Bound states of a network with eight attractive vertices and one lead

The wires are AB, CH, EH, GI of length 1; AC, BD, DG, GJ, IK of length 2; DE, EF, IL of length 3. A half-infinite lead starts at L. A continuous ψ has the energy ∫ψ′² + Σαψ(vertex)², with α = −2 at A, F, H and L; α = −1 at B, C, D and E; α = 0 at G, I, J and K. Count the levels λ = −κ² below the continuum, and bound them.

Bounds on λ and κ are rounded outwards (lower ones down, upper ones up), and for the supersolution κ coth κℓ is rounded down and κ/sinh κℓ up. Percentages and factors come from the printed bounds, and are rounded up.

For given vertex values, named after the vertices, the least energy is approached with ψ linear on the wires and nearly constant on the leads:

−A²/2 + B²/2 + C²/2 + D²/3 + 2E²/3 − 5F²/3 + 2G² + 11I²/6 + J²/2 + K²/2 − 5L²/3 − 2AB − AC − BD − 2CH − 2DE/3 − DG − 2EF/3 − 2EH − 2GI − GJ − IK − 2IL/3
= −(5/3)(F + E/5)² + (1/2)(J − G)² + (1/2)(K − I)² − (5/3)(L + I/5)² + (7/5)(I − 5G/7)² + (11/14)(G − 7D/11)² − (1/2)(A + 2B + C)² + (5/2)(B + 2C/5 − D/5)² + (3/5)(C + D/3 − 5H/3)² − (5/33)(D + 11E/5 − 11H/5)² + (22/15)(E − 13H/11)² − (164/55)H².

With five negative squares, there are exactly five negative levels.

Cutting every wire at its midpoint lowers all levels, and forcing ψ = 0 at a vertex's neighbours raises the lowest. Either way, each attractive vertex is left at the centre of a star, whose κ solves one equation.

vertex | cut star | pinned star
A | κ[tanh(κ/2) + tanh(κ)] = 2, κ ≤ 1.362 | κ[coth(κ) + coth(2κ)] = 2, κ ≥ 0.742
B, C | κ[tanh(κ/2) + tanh(κ)] = 1, κ ≤ 0.888 | unbound: Σ1/ℓ = 3/2 ≥ 1
D | κ[2 tanh(κ) + tanh(3κ/2)] = 1, κ ≤ 0.576 | unbound: Σ1/ℓ = 4/3 ≥ 1
E | κ[tanh(κ/2) + 2 tanh(3κ/2)] = 1, κ ≤ 0.589 | unbound: Σ1/ℓ = 5/3 ≥ 1
F | κ[tanh(3κ/2)] = 2, κ ≤ 2.01 | κ[coth(3κ)] = 2, κ ≥ 1.99
H | κ[2 tanh(κ/2)] = 2, κ ≤ 1.544 | unbound: Σ1/ℓ = 2 ≥ 2
L | κ[1 + tanh(3κ/2)] = 2, κ ≤ 1.044 | κ[1 + coth(3κ)] = 2, κ ≥ 0.997

So −4.05 ≤ λ₁ ≤ −3.96.

For given vertex values, the least energy plus κ²∫ψ² is a quadratic form. Its matrix Q has the diagonal α + κ×(leads) + Σκ coth κℓ and the off-diagonals −κ/sinh κℓ. At κ = 2.01, (κ coth κℓ, κ/sinh κℓ) is (2.083, 0.549) for ℓ = 1; (2.011, 0.073) for ℓ = 2; (2.010, 0.010) for ℓ = 3. Rounded down and applied to (1, 1, 1, 1, 1, 20, 1, 1, 1, 1, 1, 1), Q gives

A: 2.094×1 − 0.549×1 − 0.073×1 = 1.472
B: 3.094×1 − 0.549×1 − 0.073×1 = 2.472
C: 3.094×1 − 0.073×1 − 0.549×1 = 2.472
D: 5.032×1 − 0.073×(1 + 1) − 0.010×1 = 4.876
E: 5.103×1 − 0.010×(1 + 20) − 0.549×1 = 4.344
F: 0.010×20 − 0.010×1 = 0.19
G: 6.105×1 − 0.073×(1 + 1) − 0.549×1 = 5.41
H: 2.166×1 − 0.549×(1 + 1) = 1.068
I: 6.104×1 − 0.549×1 − 0.073×1 − 0.010×1 = 5.472
J: 2.011×1 − 0.073×1 = 1.938
K: 2.011×1 − 0.073×1 = 1.938
L: 2.020×1 − 0.010×1 = 2.01

Such a positive vector with no negative row (a supersolution) makes Q positive semidefinite, so λ₁ ≥ −4.0401. In general Q has one negative pivot for each level below −κ². Take the pivots from A to L.

At κ = 2 they are 2.08, 2.93, 3.07, 5.00, 5.07, 5.2×10⁻⁶, 6.08, 1.77, 6.03, 2.00, 2.00, 2.00, and at 1.999 the negative one is F's −0.00099, so −4.0000 ≤ λ₁ ≤ −3.9960.
At κ = 1.144 they are 0.570, 0.416, 1.21, 2.32, 2.69, −0.856, 3.71, 0.0062, 3.54, 1.15, 1.15, 0.289, and at 1.143 the negative ones are F's −0.86 and H's −7.2×10⁻⁵, so −1.3088 ≤ λ₂ ≤ −1.3064.
At κ = 1.029 they are 0.393, −0.413, 2.00, 2.26, 2.39, −0.970, 3.42, 0.0039, 3.22, 1.04, 1.04, 0.059, and at 1.028 the negative ones are B's −0.42, F's −0.97 and H's −7.4×10⁻⁵, so −1.0589 ≤ λ₃ ≤ −1.0567.
At κ = 1 they are 0.350, −0.716, 1.76, 2.15, 2.32, −0.999, 3.35, −0.099, 3.14, 1.01, 1.01, 0.0017, and at 0.999 the negative ones are B's −0.73, F's −1.0, H's −0.10 and L's −0.00028, so −1.0000 ≤ λ₄ ≤ −0.9980.
At κ = 0.241 they are −0.443, 2.77, 0.663, 0.330, 0.514, −1.79, 1.04, −2.64, 1.02, 0.118, −0.076, 0.385, and at 0.24 the negative ones are A's −0.44, F's −1.8, H's −2.6, K's −0.12 and L's −0.18, so −0.05809 ≤ λ₅ ≤ −0.05760.

Against those upper bounds, κ² of the deepest cut stars overstates the binding energies by at most 1.2%, 83%, 76%, 9.3% and a factor of 14, and the supersolution, with κ set just above the numerical ground state's, overstates the first by at most 1.2%.

With R the inverse of the zero-energy form's matrix, changing one α by −1/Rᵥᵥ makes that form singular, and a level passes through zero.

vertex | α | Rᵥᵥ | the count becomes
A | −2 | −117/164 | 4 for α ≥ −70/117 ≈ −0.598
B | −1 | 7/82 | 6 for α < −89/7 ≈ −12.7
C | −1 | 35/164 | 6 for α < −199/35 ≈ −5.69
D | −1 | −275/82 | 4 for α ≥ −193/275 ≈ −0.702
E | −1 | 35/164 | 6 for α < −199/35 ≈ −5.69
F | −2 | −97/164 | 4 for α ≥ −30/97 ≈ −0.309
G | 0 | −7/82 | 4 for α ≥ 82/7 ≈ 11.7
H | −2 | −55/164 | 4 for α ≥ 54/55 ≈ 0.982
I | 0 | 55/82 | 6 for α < −82/55 ≈ −1.49
J | 0 | 157/82 | 6 for α < −82/157 ≈ −0.522
K | 0 | 219/82 | 6 for α < −82/219 ≈ −0.374
L | −2 | −47/82 | 4 for α ≥ −12/47 ≈ −0.255